Anharmonic zero-point energy of trichlorophosphine

In dimensionless normal coordinates q ∈ ℝ⁶, without rotational and Coriolis terms, model trichlorophosphine (SMILES ClP(Cl)Cl) by H = Σωᵢ(pᵢ² + qᵢ²)/2 + V₃ + V₄ + 0.015Σqᵢ⁶, with pᵢ = −i∂ᵢ. In cm⁻¹, ω₁ = 497 (P–Cl stretch), ω₂ = 477 (P–Cl stretch), ω₃ = 477 (P–Cl stretch), ω₄ = 250 (bend), ω₅ = 180 (bend) and ω₆ = 180 (bend), and

V₃ = −8q₁³ − 11q₁²q₄ − 41(q₁q₂² + q₁q₃²) + 13(q₁q₂q₅ + q₁q₃q₆) − 12q₂³ − 6.8(q₂²q₄ + q₃²q₄) + 36q₂q₃² − 7.1(q₄q₅² + q₄q₆²) − 2.5q₅³ + 7.4q₅q₆²,
V₄ = 2.8(q₁²q₂² + q₁²q₃²) − 0.46(q₁²q₅² + q₁²q₆²) + 0.91(q₂⁴ + q₃⁴) + 1.8q₂²q₃² − 0.76(q₂²q₄² + q₃²q₄²) − 0.25(q₂²q₅² + q₃²q₆²) − 1.3(q₂²q₆² + q₃²q₅²) + 0.069q₄⁴ + 0.3(q₄²q₅² + q₄²q₆²) + 0.091(q₅⁴ + q₆⁴) + 0.18q₅²q₆².

These are the leading terms, rounded, of a fit to B3LYP/def2-TZVPP gradients (dropping the other terms can break the symmetry), and the sextic wall is added by hand. Bound the lowest eigenvalue E. All claims are about this model, not about experiment.

Bounds, including any figure marked "at least", are rounded outwards (lower ones down, upper ones up), and the threshold for t is rounded up. Widths and percentages come from the printed numbers.

The wall is needed. Without it, the potential along q = t(0, 1, 0, 0, 0, 1) is 328.5t² − 12t³ − 0.299t⁴, negative beyond t = 18.7, so a wave packet moved out there has arbitrarily low energy.

The harmonic ground state has energy 1030.5, plus ¾(1.82 + 0.069 + 0.182) + ¼(5.6 − 0.92 + 1.8 − 1.52 − 0.5 − 2.6 + 0.6 + 0.18) = 2.21325 from V₄ and 0.16875 from the wall. So E ≤ 1032.882. At second order, V₃'s mean slopes lower this by 53²/994 + 19.4²/500 + 0.05²/360 = 3.579, and its three-quantum states by 1.069 (0.290 from q₁q₂²). The result, 1028.234, is no bound.

For polynomials Wᵢ(q), ‖(∂ᵢ + Wᵢ)ψ‖² ≥ 0 says that pᵢ² ≥ ∂ᵢWᵢ − Wᵢ². So E ≥ L if the potential plus Σωᵢ(∂ᵢWᵢ − Wᵢ²)/2 − L is a sum of squares. A semidefinite program finds W and Gram matrices of sizes 50 and 34, which are then made exact and checked. The slack is the distance from L to the best upper bound, 1028.235, relative to the 4.65 by which the harmonic state lies above that.

terms in Wᵢ | coefficients | L | slack | time
linear | 24 | 670.8 | 7690% | 1.0 s
linear, and qᵢ², qᵢ³ | 34 | 896.5 | 2830% | 900 ms
any quadratic (without qᵢ³) | 92 | 1016.0 | 263% | 1.1 s
cubic in qᵢ and one other mode | 132 | 1019.4 | 190% | 1.3 s
any cubic | 268 | 1028.06 | 3.8% | 3.5 s

Ritz's method gives E ≤ 1029.32 with up to 2 quanta (28 states), 1028.239 with up to 4 quanta (210 states), 1028.236 with up to 6 quanta (924 states) and 1028.235 with up to 10 quanta (8008 states).

The last certificate's largest terms are

W₁ ≈ q₁ − 0.068 − 0.031q₃² − 0.03q₂²
W₂ ≈ 0.999q₂ − 0.054q₁q₂ − 0.025q₂² + 0.022q₃²
W₃ ≈ 0.998q₃ + 0.053q₂q₃ − 0.053q₁q₃ + 0.009q₁q₆
W₄ ≈ q₄ − 0.048 − 0.015q₁² − 0.012q₅²
W₅ ≈ 0.999q₅ − 0.023q₄q₅ + 0.02q₁q₂ − 0.014q₅²
W₆ ≈ 0.999q₆ + 0.027q₅q₆ − 0.023q₄q₆ + 0.021q₁q₃

To first order, −41q₁q₂² calls for 2·(−41)/1451 = −0.057 as the coefficient of q₁q₂ in W₂; the optimum has −0.054. The dual program is a relaxation: it minimizes the energy over moments of q that obey just these inequalities. The next table gives the fall in L when one Wᵢ alone is kept linear, and uncertified moments for linear W / cubic W / the best Ritz state.

mode | loss | ⟨q⟩ | ⟨q²⟩ | ⟨q⁴⟩
1 (497) | 17 | 0.088 / 0.107 / 0.107 | 0.888 / 0.515 / 0.514 | 29.50 / 0.75 / 0.80
2 (477) | 29 | −0.019 / −9×10⁻⁶ / −1×10⁻⁵ | 0.863 / 0.504 / 0.504 | 39.26 / 0.74 / 0.76
3 (477) | 46 | 0 | 0.833 / 0.504 / 0.504 | 49.16 / 0.73 / 0.76
4 (250) | 0.12 | 0.118 / 0.079 / 0.079 | 0.958 / 0.507 / 0.507 | 24.28 / 0.77 / 0.77
5 (180) | 3.1 | −0.009 / 0.0003 / 0.0003 | 0.904 / 0.504 / 0.503 | 31.22 / 0.76 / 0.76
6 (180) | 0.26 | 0 | 0.841 / 0.504 / 0.503 | 31.56 / 0.76 / 0.76

Of the first row's slack, the second row (one-mode terms) removes 63%, and the fourth (those and pairs of modes) 98%. For this model of trichlorophosphine, 1028.06 ≤ E ≤ 1028.235, a width of 0.017% of E. The harmonic value 1030.5 is too high by at least 2.2, and the second-order one is not excluded. With the wall raised from 0.015, the same methods give [1028.32, 1028.59] (width 0.27) at 0.045 and [1029.06, 1029.80] (width 0.74) at 0.15.

Gaps and ratios use the printed bounds unless stated. Intermediate decimals and uncertified values are each rounded from full precision. The final lower bound is the row 'any cubic', and needs its whole certificate, not just the terms printed.